Glauber dynamics of a lattice gas on the checkerboard lattice

Every site of the checkerboard lattice (each site has 4 axial bonds and 2 diagonal bonds) has a particle (●) or none (○). A configuration's weight has a factor 3/2 per axial bond with both ends occupied and 2 per diagonal bond with both ends occupied. At rate 1 each site is redrawn given the rest. Bound the generator's least nonzero decay rate Δ, for all large periodic systems whose sides are multiples of 6 cells.

All bounds and ranges are rounded outwards (lower limits down, upper ones up). The percentage width comes from the printed bounds.

Dobrushin's bound. A one-site difference between two coupled copies heals at rate 1. It spreads to a neighbour no faster than its influence, the total variation by which it changes that neighbour's law. So Δ ≥ 1 − Σ influence. Throughout, outside neighbours are treated as independent, even if shared or adjacent, which only adds cases. A site's law, as one neighbour (the partner) changes, with one row for each value of its odds:
other neighbours | odds ●:○ without the partner | P(●) if the partner is ●, ○ | influence
axial bond (largest only):
axial ●●●, diagonal ○○ | 27:8 | 81/97, 27/35 | 216/3395
axial ●●○, diagonal ●○ | 9:2 | 27/31, 9/11 | 18/341
axial ●●○, diagonal ○○ | 9:4 | 27/35, 9/13 | 36/455
axial ●○○, diagonal ●○ | 3:1 | 9/11, 3/4 | 3/44
axial ●○○, diagonal ○○ | 3:2 | 9/13, 3/5 | 6/65
axial ○○○, diagonal ●● | 4:1 | 6/7, 4/5 | 2/35
axial ○○○, diagonal ●○ | 2:1 | 3/4, 2/3 | 1/12
axial ○○○, diagonal ○○ | 1:1 | 3/5, 1/2 | 1/10
diagonal bond (largest only):
axial ●●●●, diagonal ○ | 81:16 | 81/89, 81/97 | 648/8633
axial ●●●○, diagonal ○ | 27:8 | 27/31, 27/35 | 108/1085
axial ●●○○, diagonal ● | 9:2 | 9/10, 9/11 | 9/110
axial ●●○○, diagonal ○ | 9:4 | 9/11, 9/13 | 18/143
axial ●○○○, diagonal ● | 3:1 | 6/7, 3/4 | 3/28
axial ●○○○, diagonal ○ | 3:2 | 3/4, 3/5 | 3/20
axial ○○○○, diagonal ● | 2:1 | 4/5, 2/3 | 2/15
axial ○○○○, diagonal ○ | 1:1 | 2/3, 1/2 | 1/6
Here 1 − (4·0.1 + 2·1/6) gives Δ ≥ 4/15.

Pairs. Minus the generator is a sum H of projectors hₓ = 1 − (conditional average over site x), which commute unless adjacent, so H² ≥ H + Σ{h,h′} over bonds. Also {h,h′} ≥ −c(h + h′), with c the two sites' maximal correlation given the rest. The largest distinct values:
bond | their odds without each other | joint weights | c²
axial | 1:1, 1:1 | [[3,2], [2,2]] | 2²/(5·4·5·4) = 1/100
diagonal | 1:1, 1:1 | [[2,1], [1,1]] | 1²/(3·2·3·2) = 1/36
So the largest c on each bond equals the largest influence, and this gains nothing on Dobrushin.

The coefficient of h may depend on the other sites, which h leaves alone. An exact check shows {h,h′} + ah + a′h′ ≥ 0 with these a, listed by the site's odds without its partner, for partner ●, ○:
diagonal bond: 81:8 → 0.07, −0.04; 81:16 → 0.12, −0.06; 27:4 → 0.11, −0.06; 27:8 → 0.16, −0.06; 9:2 → 0.12, −0.05; 9:4 → 0.22, −0.04; 3:1 → 0.17, −0.04; 3:2 → 0.34, −0.03; 2:1 → 0.25, −0.04; 1:1 → 0.7, 0.18
axial bond: 27:2 → 0.04, −0.03; 27:4 → 0.06, −0.03; 27:8 → 0.11, −0.06; 9:1 → 0.04, −0.02; 9:2 → 0.08, −0.05; 9:4 → 0.17, −0.08; 6:1 → 0.06, −0.03; 3:1 → 0.12, −0.06; 3:2 → 0.28, −0.09; 4:1 → 0.09, −0.04; 2:1 → 0.19, −0.08; 1:1 → 0.65, −0.01
Over its bonds, a site's a add up, for example, to 2·0.11 − 0.03 + 3·0.04 = 0.31 amid axial ●●●○, diagonal ●●; −0.04 + 0.12 + 4·0.06 = 0.32 amid axial ●●●●, diagonal ●○; −0.06 + 0.16 − 0.03 + 3·0.08 = 0.31 amid axial ●●●○, diagonal ●○; 2·0.12 − 2·0.02 + 2·0.06 = 0.32 amid axial ●●○○, diagonal ●●; −0.05 + 0.22 − 2·0.05 + 2·0.12 = 0.31 amid axial ●●○○, diagonal ●○; 2·0.17 − 3·0.03 + 0.09 = 0.34 amid axial ●○○○, diagonal ●●; −2·0.06 − 0.06 + 3·0.17 = 0.33 amid axial ●●●○, diagonal ○○. The largest possible sum is 0.34, so Δ ≥ 0.66.

Clusters. A semidefinite program shares the products in H² among the bonds and the connected sets of k sites, so that each set's Σb{h,h′} + Σah is ≥ 0 for every boundary. Then Δ ≥ 1 − Σa, summed over the sets that contain a site.
k | shapes | boundary cases | Δ ≥ (each a constant) | Δ ≥ (each a depends on the neighbours) | unknowns in the latter | seconds
2 | 2 | 133 | 0.266 | 0.708 | 44 | 0.09
3 | 4 | 2394 | 0.318 | 0.748 | 274 | 6
Without the positive products of non-neighbours, k = 3 gives 0.730.

Upper bound. Δ ≤ ⟨H²⟩/⟨H⟩ for any test function. Take Σεₓuₓ, with u = 1, 0 on ●, ○ and ε of one sign. With dₓ = hₓuₓ, the ratio is 1 + 2Σ_bonds Re(ε*ε′)⟨dd′⟩/Σ_sites |ε|²⟨d²⟩. Each average lies between its extremes over all boundary conditions of a surrounding patch:
patch | ⟨d²⟩ | ⟨dd′⟩ axial | ⟨dd′⟩ diagonal | Δ ≤
10 sites (0.04 s) | 0.0533 to 0.0799 | −0.00328 to −0.00139 | −0.00589 to −0.00262 | 0.865
14 sites (0.06 s) | 0.0536 to 0.0715 | −0.00265 to −0.0014 | −0.00464 to −0.00264 | 0.848
20 sites (0.7 s) | 0.0539 to 0.0607 | −0.00198 to −0.00142 | −0.00373 to −0.00267 | 0.819
Per cell, the last is 1 + (−8·0.00142 − 4·0.00267)/(2·0.0607). So 0.748 ≤ Δ ≤ 0.819, a width of 8.7% of the upper bound.